Where the heavier nuclei go in HeH₄⁵⁺ as a piece of the triangular lattice

Sites 1–5 are fixed in the xy plane at (0,0), (1,1), (3,1), (5,1) and (6,0), with x in units of 0.45 and y in units of 0.45√3. Arrangement I has He on 1; II has He on 2; III has He on 3. The other sites hold protons. An electron in ℝ³ has H = −½Δ − Σ Zᵢ/rᵢ in atomic units, Zᵢ being the 5 charges and rᵢ its distances to them. How do I, II and III rank by the ground energy E, and by E + U with the nuclear repulsion U?

Bounds are rounded outwards (lower ones down, upper ones up). Differences and the percentage come from the printed bounds.

First, each one's point group, its repulsion, and the upper bound from an atomic orbital exp(−Zᵢrᵢ) on the best site:
I (Cs): U = 5/0.9 + 3/√2.43 + 1/1.8 + 3/√5.67 + 2/2.7 is in [10.0362, 10.0363]. Site 1 feels the potential 1/0.9 + 1/1.56 + 1/2.38 + 1/2.7 ≈ 2.54, and gives E ≤ −4.45.
II (Cs): U = 6/0.9 + 2/√2.43 + 2/1.8 + 3/√5.67 + 1/2.7 is in [10.6910, 10.6911]. Site 2 feels the potential 2/0.9 + 1/1.8 + 1/2.38 ≈ 3.20, and gives E ≤ −5.02.
III (C₂v): U = 6/0.9 + 4/√2.43 + 1/1.8 + 2/√5.67 + 1/2.7 is in [10.9985, 10.9986]. Site 3 feels the potential 2/0.9 + 2/1.56 ≈ 3.50, and gives E ≤ −5.32.

By Lieb's monotonicity theorem, E can't fall if none of the 10 distances shrinks. No matching of equal nuclei does that for any two of I, II and III.

Write E = −k²/2. Relative to −½Δ + k²/2, each k/rᵢ has the eigenvalue 1/n on the nth shell of Sturmians (hydrogen orbitals with exponent k) about its site. Raising these to 1/(N+1) past shell N can only strengthen the attraction, and dropping them only weaken it, so finite matrices enclose E (Birman–Schwinger). The table has these enclosures, and how many of the 3 pairs they order.
N | I | II | III | by E | by E+U | time
2 | [−5.91, −3.59] | [−6.14, −3.95] | [−6.17, −4.09] | 0 | 0 | 40 ms
4 | [−5.01, −4.50] | [−5.40, −4.92] | [−5.57, −5.22] | 1 | 0 | 40 ms
6 | [−4.88, −4.73] | [−5.30, −5.16] | [−5.498, −5.407] | 3 | 2 | 90 ms
8 | [−4.850, −4.787] | [−5.274, −5.215] | [−5.482, −5.441] | 3 | 3 | 0.3 s
11 | [−4.837, −4.810] | [−5.262, −5.237] | [−5.474, −5.455] | 3 | 3 | 2.4 s

With the best bounds above, the differences in E are II − III in [0.193, 0.237] and I − II in [0.400, 0.452]. So III < II < I. The widest enclosure is 4.4% of the least difference between III and I, 0.618. The differences in E + U are II − I in [0.202, 0.255] and III − II in [0.070, 0.115]. So I < II < III.